Ground-state bootstrap of a Kerr oscillator with three-photon driving

A bosonic mode a has, with no cut-off on the number of quanta,
  H = a†²a² − 4a†a + (a†³ + a³).
Bound its lowest eigenvalue E₀ on both sides.

Bounds, including derived ones, are rounded outwards (lower ones down, upper ones up). Widths, growth factors and percentages come from the printed numbers, and keep two significant digits.

H conserves a†a modulo 3. Means are taken in a ground state, averaged over all phase rotations that fix H and complex conjugation, so they are real. The equation of motion is
  [a, H] = 2a†a² + 3a†² − 4a
For y(m, n) = ⟨a†ᵐaⁿ⟩, stationarity is the recursion
  2(m − n) y(m + 1, n + 1) − 3n y(m + 2, n − 1) + 3m y(m − 1, n + 2) + (m − n)(m + n − 5) y(m, n) − 3n(n − 1) y(m + 1, n − 2) + 3m(m − 1) y(m − 2, n + 1) − n(n − 2)(n − 1) y(m, n − 3) + m(m − 2)(m − 1) y(m − 3, n) = 0
Some of its first cases, as ⟨[O, H]⟩ = 0, are
  O = a³: 6⟨a†a⁴⟩ + 9⟨a†²a²⟩ − 6⟨a³⟩ + 18⟨a†a⟩ + 6 = 0
  O = a†a⁴: 6⟨a†²a⁵⟩ − 3⟨a⁶⟩ + 12⟨a†³a³⟩ + 36⟨a†²a²⟩ + 24⟨a†a⟩ = 0
No operator lowers the ground energy, so ⟨O†[H, O]⟩ ≥ 0:
  O = a: −2⟨a†²a²⟩ − 3⟨a³⟩ + 4⟨a†a⟩ ≥ 0
  O = a†: 2⟨a†²a²⟩ + 3⟨a³⟩ − 4 ≥ 0
  O = a†a: −9⟨a³⟩ ≥ 0
  O = a²: −4⟨a†³a³⟩ − 6⟨a†a⁴⟩ + 6⟨a†²a²⟩ − 6⟨a³⟩ ≥ 0
  O = a†²: 4⟨a†³a³⟩ + 6⟨a†a⁴⟩ + 18⟨a†²a²⟩ + 18⟨a³⟩ − 12 ≥ 0

For a short certificate, H equals −23.7 + Σ v†Gv, where the positive pivots of G's Gaussian elimination show that it is a sum of squares:
  v = (a†a, 1), G = [0.531, −3.3405; −3.3405, 21.55], pivots ≈ 0.53, 0.54
    v†Gv = 0.531a†²a² − 6.15a†a + 21.55
  v = (a², a†), G = [0.469, 1; 1, 2.15], pivots ≈ 0.47, 0.018
    v†Gv = 0.469a†²a² + (a†³ + a³) + 2.15a†a + 2.15
So E₀ ≥ −23.7. With squares only, the optimum has ⟨(a†a − 6)(a†a − 7)⟩ = −0.20, which no whole number of quanta allows. Imposing (a†a − 4)(a†a − 5) ≥ 0, (a†a − 5)(a†a − 6) ≥ 0 and (a†a − 6)(a†a − 7) ≥ 0, chosen near the mean number of quanta that diagonalization gives, closes 1.0% of its distance from the best upper bound found below.

By themselves, squares O†O with O above degree 2 add nothing, since their leading terms can't cancel. They count in the rows that impose both ⟨O†O⟩ ≥ 0 and ⟨O†[H, O]⟩ ≥ 0, which do not use the products. The table has the least and greatest ⟨H⟩ that the constraints allow, for all O up to a degree, from exactly checked semidefinite duals. The width between them is relative to 0.235, the best upper bound's gain over the best coherent state, whose energy is about −17.548.

constraints | free moments | lower | upper | width | seconds
squares only | 3 | −23.036 | none | — | 0.02
squares and such products | 3 | −22.983 | none | — | 0.03
both, degree 2 | 4 | −23.036 | −3.873 | 82 | 0.04
both, degree 3 | 6 | −19.047 | −7.469 | 49 | 0.06
both, degree 4 | 8 | −17.944 | −15.233 | 12 | 0.08
both, degree 5 | 9 | −17.7876 | −17.729 | 0.25 | 0.1
both, degree 6 | 11 | −17.782614 | −17.733 | 0.21 | 0.2
both, degree 7 | 13 | −17.782570267 | −17.750 | 0.14 | 0.2
both, degree 8 | 14 | −17.782570267 | −17.782570266 | 4.3×10⁻⁹ | 0.5

A trial state with 70 oscillator states gives E₀ ≤ −17.782570266. With constraints left out at degree 7, each bound's distance from the opposite end of the best interval, [−17.782570267, −17.782570266], grows by the factor in brackets:

restriction | lower | upper
O above degree 2 only annihilates | −21.776 (×4.0×10⁹) | −5.390 (×380)
O above degree 2 has at most one creation operator | −17.939 (×1.6×10⁸) | −17.197 (×18)
⟨O†[H, O]⟩ ≥ 0 only to degree 6, stationarity kept | −17.782570267 (×1.0) | −17.740 (×1.3)
⟨O†O⟩ only to degree 6 | −17.782570267 (×1.0) | −17.736 (×1.4)

With ⟨H⟩ at most the trial state's energy, the constraints bound other means, beside uncertified values.

mean of | certified at degree 7 | an optimum with squares only
a†a | [5.44509, 5.44510] | 6.27
a†²a² | [30.36273, 30.36274] | 33.08

The best coherent state, rounded to a = 1.2 + 2i, gives E₀ ≤ −17.510. The ratio ⟨a†²a²⟩/⟨a†a⟩² is in [1.0240, 1.0241], so the quanta are bunched.